7 repelling beads joined by 11 springs

Classical beads a to g move in three dimensions. Each of the springs ab, ac, ae, af, ag, bc, cd, cg, de, df, fg has the energy r²/2, and each of the 21 pairs of beads adds 1/r, r being their distance. Springs can cross. Enclose the lowest energy E₀.

Bounds are rounded outwards (lower ones down, upper ones up), the best c down, and energies in other dimensions up. Gaps come from the printed bounds.

For any w > 0, 1/r ≥ m(w) − wr²/2 with m = (3/2)w^(1/3), and equality at w = 1/r³. Giving each pair a weight w leaves Σ m(w) plus a quadratic form in the positions, with the matrix Ω = L − L(w), where L is the springs' graph Laplacian and L(w) that of the weights. So Ω ⪰ 0 proves E₀ ≥ Σ m(w).

Equal weights. The degrees are 5, 2, 4, 3, 2, 3, 3, and det(λ − L) = λ(λ − 2)(λ⁵ − 20λ⁴ + 153λ³ − 556λ² + 951λ − 602). Its lowest nonzero root, 1.558, must cover the eigenvalue 7w of L(w), so w = 0.2225 (rounded down) and E₀ ≥ 19.08.

Paths. There are 11, 10 pairs at graph distances D = 1, 2. Try w = c/D³. By Cauchy–Schwarz a pair's r² is at most D times the sum of r² along a shortest path, so it loads each spring there by c/D², shared equally among such paths. The eight heaviest loads, divided by c, are
ae: 1 + (10/3)/4 = 1.8333
cd: 1 + (8/3)/4 = 1.6667
ab: 1 + (5/2)/4 = 1.625
af: 1 + (13/6)/4 = 1.5417
df: 1 + (5/3)/4 = 1.4167
ag bc: 1 + (3/2)/4 = 1.375
cg de: 1 + (4/3)/4 = 1.3333
ac: 1 + (7/6)/4 = 1.2917
Loads up to 1 keep Ω ⪰ 0, so c ≈ 0.5455. The unrounded c gives m ≈ 1.2256, 0.6128 and E₀ ≥ 19.60. Testing Ω directly allows c = 0.696, for 21.26.

Free weights. E is convex in the Gram matrix of the beads, so its minimum in 6 dimensions is easy to find, and its unrounded distances give the best w, here rounded down.
pairs | D | r | w | m
ab | 1 | 1.227 | 0.541 | 1.2222
ac | 1 | 0.987 | 1.04 | 1.5197
ae | 1 | 1.317 | 0.437 | 1.1383
af | 1 | 1.201 | 0.576 | 1.2481
ag | 1 | 1.120 | 0.712 | 1.3394
bc | 1 | 1.124 | 0.703 | 1.3338
cd | 1 | 1.321 | 0.433 | 1.1348
cg | 1 | 1.143 | 0.669 | 1.3119
de | 1 | 1.134 | 0.686 | 1.3229
df | 1 | 1.167 | 0.629 | 1.2852
fg | 1 | 1.052 | 0.858 | 1.4253
ad | 2 | 1.375 | 0.384 | 1.0903
bd | 2 | 2.200 | 0.0938 | 0.6815
be | 2 | 2.143 | 0.101 | 0.6986
bf | 2 | 2.317 | 0.0803 | 0.6471
bg | 2 | 1.763 | 0.182 | 0.8501
ce | 2 | 1.823 | 0.165 | 0.8227
cf | 2 | 1.528 | 0.28 | 0.9813
dg | 2 | 1.760 | 0.183 | 0.8516
ef | 2 | 1.684 | 0.209 | 0.8902
eg | 2 | 2.254 | 0.0873 | 0.6654
Ω has the diagonal 1.31, 0.299, 0.71, 0.591, 0.315, 0.368, 0.309, and exact elimination finds only the positive pivots 1.31, 0.138, 0.129, 0.006, 0.003, 0.008. So E₀ ≥ 22.4604. Weights of 14 digits (<0.01 s) give 22.470384, and with the best of 150 descents in 3D,
22.470384 ≤ E₀ ≤ 22.470385.

Relative to the upper bound, the gap is 15% with equal weights, 13% with paths, 5.4% with the best c and under 0.0001% with free weights. The relaxed optimum spans 3 dimensions (numerically), with Σx² = 3.80, 2.68, 0.863 along its principal axes. The best energies found in 1D (26.8596) and in 2D (22.9771) obey the same bound.